Which solvable potential comes closest to a Klapisch-type model potential?

In the continuum in three dimensions, H = −½∇² + V(r) in atomic units, with V(r) = −(1 + 4e^(−4r) + 2r e^(−2r))/r. With n radial nodes, bound the levels (n = 1, ℓ = 2), (n = 2, ℓ = 1), (n = 0, ℓ = 4) and (n = 0, ℓ = 6) by pointwise comparison with solvable potentials. Errors, in brackets, are relative to the binding energy.

Bounds are rounded outwards (lower ones down, upper ones up). Errors and the gap come from the printed numbers; errors marked "under" are worst cases, rounded up.

Let U be V plus the centrifugal term. If U − W ≥ c everywhere, min–max puts each level above c plus W's level, and U − W ≤ c puts it below. Each c is proved in interval arithmetic, for rounded parameters. Only some of the forms tried are listed. On each side the last is the best, leaving aside any that barely improves on a simpler one. Errors are measured from the middle of the node count's interval.

For n = 1, ℓ = 2, U = −(1 + 4e^(−4r) + 2r e^(−2r))/r + 3/r², and a validated node count gives −0.0313258 < E < −0.0313257.
- The Kratzer form, W = ½[s(s − 1)/r² − b/r], has the level ½[−b²/(2n + 2s)²]. With s = 2.79 and b = 1.87: W = 2.49705/r² − 0.935/r and U − W ≥ −0.00211, tightest at r ≈ 15. Adding ½[−(1.87/7.58)²] ≈ −0.03043 gives E ≥ −0.0326 (4.1%).
- The oscillator form, W = ½[s(s − 1)/r² + b²r²], has the level ½[b(4n + 2s + 1)]. With s = 3 and b = 0.00603: W = 3/r² + 0.00001818045r² and U − W ≤ −0.04969, tightest at r ≈ 30. Adding ½[0.00603·11] ≈ 0.03317 gives E ≤ −0.0165 (47%).
- Coulomb, with s = 3 and b = 2: W = 3/r² − 1/r and U − W ≤ 0, tightest at r = ∞. Adding ½[−(2/8)²] ≈ −0.0312500 gives E ≤ −0.031250 (0.24%).
- From above, the search found no gain from moving s away from 3 in the Coulomb and oscillator forms.
The gap is 4.3%. This is how far the two best curves lie from U:
r | 4.6 | 10 | 22 | 28 | 37
probability inside r | 2% | 15% | 53% | 84% | 98%
Kratzer, below | 0.01155 | 0.00064 | 0.00019 | 0.00043 | 0.00072
Coulomb, above | 0.00020 | 4×10⁻⁹ | under 10⁻¹² | under 10⁻¹² | under 10⁻¹²

For n = 2, ℓ = 1, U = −(1 + 4e^(−4r) + 2r e^(−2r))/r + 1/r², and a validated node count gives −0.03326 < E < −0.03325.
- Kratzer, with s = 1.62 and b = 1.86: W = 0.5022/r² − 0.93/r and U − W ≥ −0.00247, tightest at r ≈ 14. Adding ½[−(1.86/7.24)²] ≈ −0.03300 gives E ≥ −0.0355 (6.8%).
- Oscillator, with s = 2 and b = 0.00363: W = 1/r² + 0.00000658845r² and U − W ≤ −0.03542, tightest at r ≈ 42. Adding ½[0.00363·13] ≈ 0.02360 gives E ≤ −0.0118 (65%).
- Coulomb, with s = 2 and b = 2: W = 1/r² − 1/r and U − W ≤ 0, tightest at r = ∞. Adding ½[−(2/8)²] ≈ −0.03125 gives E ≤ −0.0312 (6.2%).

For n = 0, ℓ = 4, U = −(1 + 4e^(−4r) + 2r e^(−2r))/r + 10/r², and a validated node count gives −0.0200000056 < E < −0.0200000055.
- Kratzer, with s = 4.89 and b = 1.92: W = 9.51105/r² − 0.96/r and U − W ≥ −0.0008181, tightest at r ≈ 24. Adding ½[−(1.92/9.78)²] ≈ −0.0192706 gives E ≥ −0.020089 (0.44%).
- Oscillator, with s = 5 and b = 0.00611: W = 10/r² + 0.00001866605r² and U − W ≤ −0.05013, tightest at r ≈ 30. Adding ½[0.00611·11] ≈ 0.03361 gives E ≤ −0.0165 (18%).
- Coulomb, with s = 5 and b = 2: W = 10/r² − 1/r and U − W ≤ 0, tightest at r = ∞. Adding ½[−(2/10)²] ≈ −0.02000000000 gives E ≤ −0.0200000000 (0.000028%).

For n = 0, ℓ = 6, U = −(1 + 4e^(−4r) + 2r e^(−2r))/r + 21/r², and a validated node count gives −0.0102040817 < E < −0.0102040816.
- Kratzer, with s = 6.92 and b = 1.96: W = 20.4832/r² − 0.98/r and U − W ≥ −0.0001935, tightest at r ≈ 52. Adding ½[−(1.96/13.84)²] ≈ −0.0100279 gives E ≥ −0.010222 (0.18%).
- Oscillator, with s = 7 and b = 0.00242: W = 21/r² + 0.0000029282r² and U − W ≤ −0.02703, tightest at r ≈ 56. Adding ½[0.00242·15] ≈ 0.01815 gives E ≤ −0.0088 (14%).
- Coulomb, with s = 7 and b = 2: W = 21/r² − 1/r and U − W ≤ 0, tightest at r = ∞. Adding ½[−(2/14)²] ≈ −0.010204081633 gives E ≤ −0.01020408163 (under 7×10⁻⁷%).

By these comparisons, the step from (n = 2, ℓ = 1) up to (n = 1, ℓ = 2) is between −0.0014 and 0.0043, which leaves their order open.